A lower bound worked in full for H₃SiSH with Si–H1 and Si–H3 at 2.5 Å, (4e, 4o)

The model geometry is Cs, with these bond lengths in Å: Si–S 2.15; Si–H1, Si–H3 1.49; Si–H2 1.49; S–H4 1.35. Angles: H2–Si–S 105°, H1–Si–S 112°, H4–S–Si 96°. Dihedrals: H1–Si–S–H4 61°, H2–Si–S–H4 180°. From there Si–H1 and Si–H3 are set to 2.5 Å, the pieces moving rigidly. H is the Coulomb Hamiltonian of 4 electrons in the 4 natural orbitals of a ¹A′ CASSCF/cc-pVDZ solution, with 15 inner orbitals (12 a′, 3 a″) kept full.

Orbitals (Cs labels; main atomic weights):
1 (a′): σ(Si–H1, Si–H3); H1/H3 1s 40%, Si 3p 31%
2 (a″): σ(Si–H1, Si–H3); H1/H3 1s 68%, Si 3p 30%
3 (a′): σ*(Si–H1, Si–H3); H1/H3 1s 60%, Si 3s 18%
4 (a″): σ*(Si–H1, Si–H3); Si 3p 60%, H1/H3 1s 32%

With E_pq = Σ_σ a†_pσ a_qσ, and leaving out the constant energy of the nuclei and inner orbitals, H = Σ h_pq E_pq + ½ Σ (pq|rs)(E_pq E_rs − δ_qr E_ps). The integrals below, rounded to whole millihartrees (mEh), define this finite model, whose lower bounds say nothing about the continuum. Those not related to them by permutation symmetry are zero.
h₁₁ = −1219, h₂₂ = −1132, h₃₃ = −1042, h₄₄ = −935, h₁₃ = −37, h₂₄ = −2
(11|11) = 321, (22|22) = 311, (33|33) = 332, (44|44) = 330, (11|22) = 294, (11|33) = 312, (11|44) = 308, (22|33) = 311, (22|44) = 297, (33|44) = 310
(12|12) = 105, (13|13) = 87, (14|14) = 44, (23|23) = 100, (24|24) = 76, (34|34) = 99
(11|13) = 26, (11|24) = 8, (12|14) = −18, (12|23) = −81, (12|34) = 97, (13|22) = −32, (13|24) = 73, (13|33) = −14, (13|44) = 16, (14|23) = 52, (14|34) = −20, (22|24) = −33, (23|34) = −80, (24|33) = −31, (24|44) = 14

Enclose its lowest singlet energy E by a trial state and a certificate short enough to check.

Energy bounds are rounded outwards (lower ones down, upper ones up), and floors on eigenvalues and the certificate's constant are rounded down. Gaps come from the printed energies.

The determinant Φ with occupations |2200⟩ has E₀ = 2h₁₁ + 2h₂₂ + (11|11) + (22|22) + 4(11|22) − 2(12|12) = −3104. These orthogonal functions have its spin:
E₃₂²Φ/2, with coupling to Φ (23|23) = 100, lies −2h₂₂ + 2h₃₃ − (22|22) + (33|33) − 4(11|22) + 4(11|33) + 2(12|12) − 2(13|13) = 309 above it
E₃₁E₄₂Φ, with squared norm 4 and coupling to Φ 4(13|24) − 2(14|23) = 188
E₄₁²Φ/2, with coupling to Φ (14|14) = 44
E₃₁²E₄₂²Φ/4, with coupling to Φ 0
E₃₁Φ, with squared norm 2 and coupling to Φ 2h₁₃ + 2(11|13) − 2(12|23) + 4(13|22) = 12
On Φ and these, H − E₀ has the lower triangle [0; 100, 309; 188, −298, 2388; 44, 0, −298, 647; 0, 44, 188, 100, 854; 12, 162, −36, −40, 0, 588]. The coefficients 1, −0.4, −0.13, −0.12, 0.06, 0.06 give E ≤ −3104 − 87.1076/1.2528 ≤ −3173.53. Full CI, which is numerically exact, gives E ≤ −3201.254, so the correlation energy E₀ − E is 97.254 mEh.

On 4 electrons, H is a sum over pairs of K = (h + h′)/3 + v, where h and h′ act on the pair's two electrons and v is their repulsion. A singlet has on average 3 singlet and 3 triplet pairs. Each costs at least K's lowest eigenvalue for its spin (the D condition). The normalized pair 11 has 2×(−1219)/3 + 321 = −491.7, and 12 has (−1219 − 1132)/3 + 294 ± 105. Here are K's blocks, as rounded lower triangles, each with a floor on its eigenvalues that was proved by exact elimination.
Singlet 11, 13, 22, 24, 33, 44: [−491.7; 19.3, −354.7; 105.0, −114.6, −443.7; −25.5, 149.0, −47.6, −316.0; 87.0, −37.2, 100.0, −113.1, −362.7; 44.0, −28.3, 76.0, 18.9, 99.0, −293.3] ≥ −615.0
Singlet 12, 14, 23, 34: [−384.7; −10.7, −366.0; −125.3, 170.0, −313.7; 125.0, −16.3, −111.7, −250.0] ≥ −551.0
Triplet 12, 14, 23, 34: [−594.7; 25.3, −454.0; −36.7, 24.0, −513.7; 21.0, 23.7, −48.3, −448.0] ≥ −615.5
Triplet 13, 24: [−528.7; 45.0, −468.0] ≥ −552.7
So E ≥ −3×615.0 − 3×615.5 = −3691.5, a gap of 504% of the correlation energy.

Holes give the Q condition. The full shell has the Fock elements F₁₁ = −1219 + 321 + 2×294 − 105 + 2×312 − 87 + 2×308 − 44 = 694, F₂₂ = −1132 + 311 + 2×294 − 105 + 2×311 − 100 + 2×297 − 76 = 702, F₃₃ = −1042 + 332 + 2×312 − 87 + 2×311 − 100 + 2×310 − 99 = 870, F₄₄ = −935 + 330 + 2×308 − 44 + 2×297 − 76 + 2×310 − 99 = 1006, F₁₃ = 44 and F₂₄ = 31, and the energy tr(h + F) = −1056. Its 4 holes have −F for h and the same repulsion, and form 3 singlet and 3 triplet pairs.
Singlet 11, 13, 22, 24, 33, 44: [−141.7; 16.0, −122.3; 105.0, −114.6, −157.0; −25.5, 149.0, −61.3, −196.3; 87.0, −40.5, 100.0, −113.1, −248.0; 44.0, −28.3, 76.0, 5.2, 99.0, −340.7] ≥ −433.7
Singlet 12, 14, 23, 34: [−66.3; −20.3, −214.7; −127.7, 170.0, −113.0; 125.0, −18.7, −121.3, −216.3] ≥ −369.7
Triplet 12, 14, 23, 34: [−276.3; 15.7, −302.7; −34.3, 24.0, −313.0; 21.0, 21.3, −38.7, −414.3] ≥ −433.6
Triplet 13, 24: [−296.3; 45.0, −348.3] ≥ −374.4
So E ≥ −1056 − 3×433.7 − 3×433.6 = −3657.9, a gap of 470%.

Subtracting squares first does better. Let γ_pq = ⟨E_pq⟩ and Γ_pq,rs = Σ_στ ⟨a†_pσ a†_qτ a_sτ a_rσ⟩ = Γ_qp,sr = Γ_rs,pq in a real state, so that ⟨H⟩ = Σ h_pq γ_pq + ½ Σ (pr|qs) Γ_pq,rs. ‖B‖² is ⟨B†B⟩ summed over any spin components, P†_pq = a†_p↑a†_q↓ + a†_q↑a†_p↓ (one term if p = q), and σ_pq = a†_p σ a_q with Pauli's matrices.
s₁ = ‖P†₂₃ − 0.99P†₁₂ − 0.35P†₃₄ + 0.34P†₁₄‖² = 4.4364 − 1.0957γ₁₁ − 1.9801γ₂₂ − 1.1225γ₃₃ − 0.2381γ₄₄ + 2.218γ₁₃ + 1.3732γ₂₄ + 0.9801Γ₁₂,₁₂ + 0.9801Γ₁₂,₂₁ + 0.1156Γ₁₄,₁₄ + 0.1156Γ₁₄,₄₁ + Γ₂₃,₂₃ + Γ₂₃,₃₂ + 0.1225Γ₃₄,₃₄ + 0.1225Γ₃₄,₄₃ − 0.6732Γ₁₂,₁₄ − 1.98Γ₁₂,₂₃ − 1.98Γ₁₂,₃₂ + 0.693Γ₁₂,₃₄ − 0.6732Γ₁₂,₄₁ + 0.693Γ₁₂,₄₃ + 0.68Γ₁₄,₂₃ + 0.68Γ₁₄,₃₂ − 0.238Γ₁₄,₃₄ − 0.238Γ₁₄,₄₃ − 0.7Γ₂₃,₃₄ − 0.7Γ₂₃,₄₃
s₂ = ‖P†₂₂ + 0.99P†₁₁ + 0.47P†₃₃ + 0.23P†₄₄‖² = 2.2539 − 0.9801γ₁₁ − γ₂₂ − 0.2209γ₃₃ − 0.0529γ₄₄ + 0.49005Γ₁₁,₁₁ + 0.5Γ₂₂,₂₂ + 0.11045Γ₃₃,₃₃ + 0.02645Γ₄₄,₄₄ + 0.99Γ₁₁,₂₂ + 0.4653Γ₁₁,₃₃ + 0.2277Γ₁₁,₄₄ + 0.47Γ₂₂,₃₃ + 0.23Γ₂₂,₄₄ + 0.1081Γ₃₃,₄₄
s₃ = ‖E₁₂ + 0.96E₃₄ + 0.42E₄₃ + 0.37E₂₁‖² = 0.1369γ₁₁ + γ₂₂ + 0.1764γ₃₃ + 0.9216γ₄₄ + 1.1369Γ₁₂,₂₁ + 1.098Γ₃₄,₄₃ + 0.74Γ₁₁,₂₂ + 1.5504Γ₁₃,₂₄ + 2.2308Γ₁₄,₂₃ + 0.8064Γ₃₃,₄₄
s₄ = ‖P†₁₃ − 0.98P†₂₂ + 0.61P†₂₄ − 0.28P†₃₃‖² = 3.783 − γ₁₁ − 1.3325γ₂₂ − 1.0784γ₃₃ − 0.3721γ₄₄ + 0.56γ₁₃ + 1.1956γ₂₄ + Γ₁₃,₁₃ + Γ₁₃,₃₁ + 0.4802Γ₂₂,₂₂ + 0.3721Γ₂₄,₂₄ + 0.3721Γ₂₄,₄₂ + 0.0392Γ₃₃,₃₃ − 1.96Γ₁₃,₂₂ + 1.22Γ₁₃,₂₄ − 0.56Γ₁₃,₃₃ + 1.22Γ₁₃,₄₂ − 1.1956Γ₂₂,₂₄ + 0.2744Γ₂₂,₃₃ − 0.3416Γ₂₄,₃₃
s₅ = ‖E₂₄ + 0.57E₁₃ + 0.38E₃₁ + 0.29E₄₂‖² = 0.1444γ₁₁ + 0.0841γ₂₂ + 0.3249γ₃₃ + γ₄₄ + 0.4693Γ₁₃,₃₁ + 1.0841Γ₂₄,₄₂ + 0.4332Γ₁₁,₃₃ + 1.0906Γ₁₂,₃₄ + 1.3604Γ₁₄,₃₂ + 0.58Γ₂₂,₄₄
s₆ = ‖σ₁₁ + 0.66σ₁₃‖² = 3γ₁₁ + 1.3068γ₃₃ + 3.96γ₁₃ − 3Γ₁₁,₁₁ − 0.8712Γ₁₃,₁₃ − 0.4356Γ₁₃,₃₁ − 3.96Γ₁₁,₁₃
s₇ = ‖P†₁₄ + 0.76P†₁₂ + 0.48P†₂₃ + 0.2P†₃₄‖² = 3.696 − 1.5776γ₁₁ − 0.808γ₂₂ − 0.2704γ₃₃ − 1.04γ₄₄ − 1.1296γ₁₃ − 1.712γ₂₄ + 0.5776Γ₁₂,₁₂ + 0.5776Γ₁₂,₂₁ + Γ₁₄,₁₄ + Γ₁₄,₄₁ + 0.2304Γ₂₃,₂₃ + 0.2304Γ₂₃,₃₂ + 0.04Γ₃₄,₃₄ + 0.04Γ₃₄,₄₃ + 1.52Γ₁₂,₁₄ + 0.7296Γ₁₂,₂₃ + 0.7296Γ₁₂,₃₂ + 0.304Γ₁₂,₃₄ + 1.52Γ₁₂,₄₁ + 0.304Γ₁₂,₄₃ + 0.96Γ₁₄,₂₃ + 0.96Γ₁₄,₃₂ + 0.4Γ₁₄,₃₄ + 0.4Γ₁₄,₄₃ + 0.192Γ₂₃,₃₄ + 0.192Γ₂₃,₄₃
s₈ = ‖P†₂₃ − 0.98P†₁₄ + 0.61P†₁₂ + 0.19P†₃₄‖² = 4.7372 − 1.3325γ₁₁ − 1.3721γ₂₂ − 1.0361γ₃₃ − 0.9965γ₄₄ − 0.8476γ₁₃ + 0.8156γ₂₄ + 0.3721Γ₁₂,₁₂ + 0.3721Γ₁₂,₂₁ + 0.9604Γ₁₄,₁₄ + 0.9604Γ₁₄,₄₁ + Γ₂₃,₂₃ + Γ₂₃,₃₂ + 0.0361Γ₃₄,₃₄ + 0.0361Γ₃₄,₄₃ − 1.1956Γ₁₂,₁₄ + 1.22Γ₁₂,₂₃ + 1.22Γ₁₂,₃₂ + 0.2318Γ₁₂,₃₄ − 1.1956Γ₁₂,₄₁ + 0.2318Γ₁₂,₄₃ − 1.96Γ₁₄,₂₃ − 1.96Γ₁₄,₃₂ − 0.3724Γ₁₄,₃₄ − 0.3724Γ₁₄,₄₃ + 0.38Γ₂₃,₃₄ + 0.38Γ₂₃,₄₃

In ⟨H⟩ − 73.8s₁ − 80s₂ − 18s₃ − 69s₄ − 34s₅ − 4.3s₆ − 13.3s₇ − 0.9s₈, these coefficients change:
constant: −4.4364×73.8 − 2.2539×80 − 3.783×69 − 3.696×13.3 − 4.7372×0.9 ≥ −822.17
γ₁₁: −1219 + 1.0957×73.8 + 0.9801×80 − 0.1369×18 + 69 − 0.1444×34 − 3×4.3 + 1.5776×13.3 + 1.3325×0.9 ≈ −988.82
γ₂₂: −1132 + 1.9801×73.8 + 80 − 18 + 1.3325×69 − 0.0841×34 + 0.808×13.3 + 1.3721×0.9 ≈ −822.8
γ₃₃: −1042 + 1.1225×73.8 + 0.2209×80 − 0.1764×18 + 1.0784×69 − 0.3249×34 − 1.3068×4.3 + 0.2704×13.3 + 1.0361×0.9 ≈ −882.39
γ₄₄: −935 + 0.2381×73.8 + 0.0529×80 − 0.9216×18 + 0.3721×69 − 34 + 1.04×13.3 + 0.9965×0.9 ≈ −923.38
γ₁₃: −74 − 2.218×73.8 − 0.56×69 − 3.96×4.3 + 1.1296×13.3 + 0.8476×0.9 ≈ −277.57
γ₂₄: −4 − 1.3732×73.8 − 1.1956×69 + 1.712×13.3 − 0.8156×0.9 ≈ −165.8
Γ₁₁,₁₁: 160.5 − 0.49005×80 + 3×4.3 ≈ 134.2
Γ₁₂,₁₂: 294 − 0.9801×73.8 − 0.5776×13.3 − 0.3721×0.9 ≈ 213.65
Γ₁₂,₂₁: 105 − 0.9801×73.8 − 1.1369×18 − 0.5776×13.3 − 0.3721×0.9 ≈ 4.19
Γ₁₃,₁₃: 312 − 69 + 0.8712×4.3 ≈ 246.75
Γ₁₃,₃₁: 87 − 69 − 0.4693×34 + 0.4356×4.3 ≈ 3.92
Γ₁₄,₁₄: 308 − 0.1156×73.8 − 13.3 − 0.9604×0.9 ≈ 285.3
Γ₁₄,₄₁: 44 − 0.1156×73.8 − 13.3 − 0.9604×0.9 ≈ 21.3
Γ₂₂,₂₂: 155.5 − 0.5×80 − 0.4802×69 ≈ 82.37
Γ₂₃,₂₃: 311 − 73.8 − 0.2304×13.3 − 0.9 ≈ 233.24
Γ₂₃,₃₂: 100 − 73.8 − 0.2304×13.3 − 0.9 ≈ 22.24
Γ₂₄,₂₄: 297 − 0.3721×69 ≈ 271.33
Γ₂₄,₄₂: 76 − 0.3721×69 − 1.0841×34 ≈ 13.47
Γ₃₃,₃₃: 166 − 0.11045×80 − 0.0392×69 ≈ 154.46
Γ₃₄,₃₄: 310 − 0.1225×73.8 − 0.04×13.3 − 0.0361×0.9 ≈ 300.4
Γ₃₄,₄₃: 99 − 0.1225×73.8 − 1.098×18 − 0.04×13.3 − 0.0361×0.9 ≈ 69.63
Γ₄₄,₄₄: 165 − 0.02645×80 ≈ 162.88
Γ₁₁,₁₃: 52 + 3.96×4.3 ≈ 69.03
Γ₁₁,₂₂: 105 − 0.99×80 − 0.74×18 = 12.48
Γ₁₁,₃₃: 87 − 0.4653×80 − 0.4332×34 ≈ 35.05
Γ₁₁,₄₄: 44 − 0.2277×80 ≈ 25.78
Γ₁₂,₁₄: 16 + 0.6732×73.8 − 1.52×13.3 + 1.1956×0.9 ≈ 46.54
Γ₁₂,₂₃: −162 + 1.98×73.8 − 0.7296×13.3 − 1.22×0.9 ≈ −26.68
Γ₁₂,₃₂: −64 + 1.98×73.8 − 0.7296×13.3 − 1.22×0.9 ≈ 71.32
Γ₁₂,₃₄: 146 − 0.693×73.8 − 1.0906×34 − 0.304×13.3 − 0.2318×0.9 ≈ 53.52
Γ₁₂,₄₁: −36 + 0.6732×73.8 − 1.52×13.3 + 1.1956×0.9 ≈ −5.46
Γ₁₂,₄₃: 104 − 0.693×73.8 − 0.304×13.3 − 0.2318×0.9 ≈ 48.6
Γ₁₃,₂₂: −162 + 1.96×69 = −26.76
Γ₁₃,₂₄: 194 − 1.5504×18 − 1.22×69 ≈ 81.91
Γ₁₃,₃₃: −28 + 0.56×69 = 10.64
Γ₁₃,₄₂: 104 − 1.22×69 = 19.82
Γ₁₄,₂₃: 194 − 0.68×73.8 − 2.2308×18 − 0.96×13.3 + 1.96×0.9 ≈ 92.66
Γ₁₄,₃₂: 146 − 0.68×73.8 − 1.3604×34 − 0.96×13.3 + 1.96×0.9 ≈ 38.56
Γ₁₄,₃₄: 32 + 0.238×73.8 − 0.4×13.3 + 0.3724×0.9 ≈ 44.58
Γ₁₄,₄₃: −40 + 0.238×73.8 − 0.4×13.3 + 0.3724×0.9 ≈ −27.42
Γ₂₂,₂₄: −66 + 1.1956×69 ≈ 16.5
Γ₂₂,₃₃: 100 − 0.47×80 − 0.2744×69 ≈ 43.47
Γ₂₂,₄₄: 76 − 0.23×80 − 0.58×34 = 37.88
Γ₂₃,₃₄: −160 + 0.7×73.8 − 0.192×13.3 − 0.38×0.9 ≈ −111.24
Γ₂₃,₄₃: −62 + 0.7×73.8 − 0.192×13.3 − 0.38×0.9 ≈ −13.24
Γ₂₄,₃₃: −160 + 0.3416×69 ≈ −136.43
Γ₃₃,₄₄: 99 − 0.1081×80 − 0.8064×18 ≈ 75.84
Sharing each, unrounded, among its equal moments gives new integrals, and a new K.
Singlet 11, 13, 22, 24, 33, 44: [−390.82; −16.61, −373.07; 12.48, −18.92, −383.80; −25.46, 50.87, −27.42, −297.27; 35.05, −57.90, 43.47, −96.47, −279.34; 25.78, −28.28, 37.88, −19.28, 75.84, −289.82] ≥ −401.82
Singlet 12, 14, 23, 34: [−386.04; −7.09, −330.79; −23.94, 65.61, −312.93; 51.06, −37.68, −89.87, −231.90] ≥ −401.69
Triplet 12, 14, 23, 34: [−394.41; −1.63, −373.40; −2.74, 27.05, −357.40; 2.46, −10.26, −21.37, −371.16] ≥ −395.05
Triplet 13, 24: [−380.91; 31.05, −324.20] ≥ −394.61
So E ≥ −822.17 − 3×401.82 − 3×395.05 = −3212.78, a gap of 12%, and with the short trial state −3212.78 ≤ E ≤ −3173.53.

What each square buys, with the weights optimized afresh each time:
square | E ≥ with those up to it | E ≥ with all but it
s₁ | −3439 | −3435
s₂ | −3359.6 | −3317.6
s₃ | −3307.2 | −3258.3
s₄ | −3263.7 | −3284.3
s₅ | −3236.3 | −3263.0
s₆ | −3220.5 | −3227.8
s₇ | −3211.0 | −3220.5
s₈ | −3210.9 | −3211.0

A semidefinite program over all squares of aa, a†a† and a†a (DQG) certifies −3202.047 (a gap of 0.82%, in 0.01 s). Adding T1 and T2′, the sums of two squares of cubic operators whose three-electron terms cancel, gives −3201.255 (exact but for rounding).